Band minimum with Raman-type spin–orbit coupling, in a rectangular lattice with plane group p2gg

A spin-½ particle in the infinite plane has H = p² + 0.3 p₁σy + 0.05 σz + V, where p₁ and p₂ are the components of −i∇ along ∇x and across it (on the side of ∇y), and

V = 0.6 C₁ + 0.4 C₂
C₁ = cos x cos y
C₂ = sin x sin 2y

The coordinates are the phases bᵢ·r of the cell's reciprocal basis, so ∇² = ∂x² + 0.75∂y², with energies in units of ħ²b₁²/2m. Reciprocal vectors G = (h, j) have integer entries, and |G|² = h² + 0.75j². Bound its least energy E₁ over all Bloch vectors.

Bounds are rounded outwards (lower ones down, upper ones up), and squared distances are rounded up. Percentages come from the printed numbers.

Term by term V ≥ −(0.6×1 + 0.4×1) = −1, and subdividing the cell proves V ≥ v = −0.626. First bound E₀, the least energy of p² + V, whose eigenfunction is positive and so fully symmetric.

function | t = p² | mean square
f₁ = 1 | 0 | 1
f₂ = cos x cos y | 1.75 | 1/4
f₃ = cos 2y | 3 | 1/2
f₄ = cos 2x | 4 | 1/2
f₅ = sin x sin 2y | 4 | 1/4
f₆ = sin 2x sin y | 4.75 | 1/4
f₇ = cos 2x cos 2y | 7 | 1/4
f₈ = sin 2x sin 3y | 10.75 | 1/4

C₁f₁ = f₂
C₂f₁ = f₅
Vf₁ = 0.6 f₂ + 0.4 f₅
C₁f₂ = (1/4) f₁ + (1/4) f₃ + (1/4) f₄ + (1/4) f₇
C₂f₂ = (1/4) f₆ + (1/4) f₈
Vf₂ = 0.15 f₁ + 0.15 f₃ + 0.15 f₄ + 0.1 f₆ + 0.15 f₇ + 0.1 f₈

Orthogonal to f₁ and f₂, p² + V ≥ t + v ≥ 3 − 0.626 = 2.374. So E = −0.063 is a lower bound if the Schur complement of p² + V − E on f₁ and f₂ is nonnegative. Each other function lowers that by at most the product of its couplings over t + v − E, which leaves [[a, b], [b, c]], with
a = 0.063 − 0.04/3.437 ≥ 0.0513
c = 0.45325 − 0.01125/2.437 − 0.01125/3.437 − 0.0025/4.187 − 0.005625/6.437 − 0.0025/10.187 ≥ 0.4436
b = 0.15
As a > 0 and ac ≥ b², E₀ ≥ −0.063. From above, f₁ + u f₂ has energy (0.3 u + 0.4375 u²)/(1 + 0.25 u²), and u = −0.33 gives E₀ ≤ −0.049. More functions give −0.06045 ≤ E₀ ≤ −0.06044.

Without V the least energy is min [p² − √(0.09 p² + 0.0025)] = −0.05, so E₁ ≥ −0.6760. Multiplying the minimizing spinor plane wave by that eigenfunction gives E₁ ≤ E₀ − 0.05 ≤ −0.1104. Completing squares, H = (p₁ + 0.15σy)² + p₂² − 0.0225 + 0.05σz + V. A gauge field, even a matrix one, can't bring the kinetic energy below that of the spinor's modulus, so this diamagnetic inequality gives E₁ ≥ E₀ − 0.0225 − 0.05 ≥ −0.1330. Or give a share s of p² to the spin terms and the rest to V, and add the two parts' least energies. These rows include the best of s = 0.1, 0.2, …, 0.9:

s | spin part ≥ | lattice part ≥ | E₁ ≥
0.2 | −0.1181 | −0.0749 | −0.1930
0.4 | −0.0674 | −0.0981 | −0.1655
0.6 | −0.0542 | −0.1405 | −0.1947

V's symmetries, with the spin turned to match and time reversed for each reflection, leave 1/4 of the zone, a quadrilateral with corners Γ = (0, 0), Y = (0, 1/2), X = (1/2, 0) and S = (1/2, 1/2). Keep 82 spinor waves, and use H ≥ p² − 0.3 |p| − 0.676 on the rest, with |p| ≥ |G| − max |k|, in a Schur complement at energy 0.5, to get a lower matrix. Cut the domain into cells, and let μ be the lower matrix's least eigenvalue at k, which is at most the lowest band there. For any point c, μ − |k − c|² is concave in k, so its least value at the corners bounds the whole cell. With rounded entries, eight triangles give E₁ ≥ −0.1163:

corners | μ there | c | squared distance to c | least difference
Γ, (0, 1/4), (1/4, 1/4) | −0.1119, −0.0681, −0.0462 | (0.05, 0.05) | 0.0044, 0.0325, 0.0700 | −0.1163
Γ, (1/8, 0), (1/8, 1/8) | −0.1119, −0.1085, −0.0975 | (0.05, 0) | 0.0025, 0.0057, 0.0174 | −0.1149
(0, 1/4), Y, (1/4, 1/4) | −0.0681, 0.0608, −0.0462 | (0.08, 0.25) | 0.0064, 0.0533, 0.0289 | −0.0751
(1/8, 0), (1/4, 0), (1/8, 1/8) | −0.1085, −0.0898, −0.0975 | (0.12, 0) | 0.0001, 0.0169, 0.0118 | −0.1093
(1/8, 1/8), (1/4, 0), (1/4, 1/4) | −0.0975, −0.0898, −0.0462 | (0.17, 0.08) | 0.0036, 0.0112, 0.0281 | −0.1011
(1/4, 0), X, (1/4, 1/4) | −0.0898, 0.0210, −0.0462 | (0.25, 0.01) | 0.0001, 0.0626, 0.0432 | −0.0899
(1/4, 1/4), Y, S | −0.0462, 0.0608, 0.1439 | (1/4, 1/4) | 0, 0.1094, 0.1094 | −0.0486
(1/4, 1/4), X, S | −0.0462, 0.0210, 0.1439 | (0.3, 0.2) | 0.0044, 0.0700, 0.1075 | −0.0506

Ritz's value at Γ gives E₁ ≤ −0.111870. The slack is the distance to the best upper bound, as a share of E₀ − E₁ ≈ 0.0514. Now bisect the worst cell repeatedly, each half keeping its parent's bound if that is better. Here the corner values and distances aren't rounded.

method | E₁ ≥ | slack | time
diamagnetic | −0.1330 | 41% | –
sharing, s = 0.4 | −0.1655 | 104% | –
two triangles | −0.1312 | 38% | 12 ms
eight triangles | −0.1163 | 8.6% | 72 ms
30 triangles | −0.111886 | 0.031% | 0.3 s

So −0.111886 ≤ E₁ ≤ −0.111870. The spin terms gain between 1.02 and 1.03 times what they do without V. At other couplings:

spin–orbit terms times | E₀ − E₁ | without V | a near-best k
0.5 | [0.0503, 0.0504] | 0.0500 | (0, 0)
1 | [0.0514, 0.0515] | 0.0500 | (0, 0)
1.5 | [0.0638, 0.0640] | 0.0630 | (0.19, 0)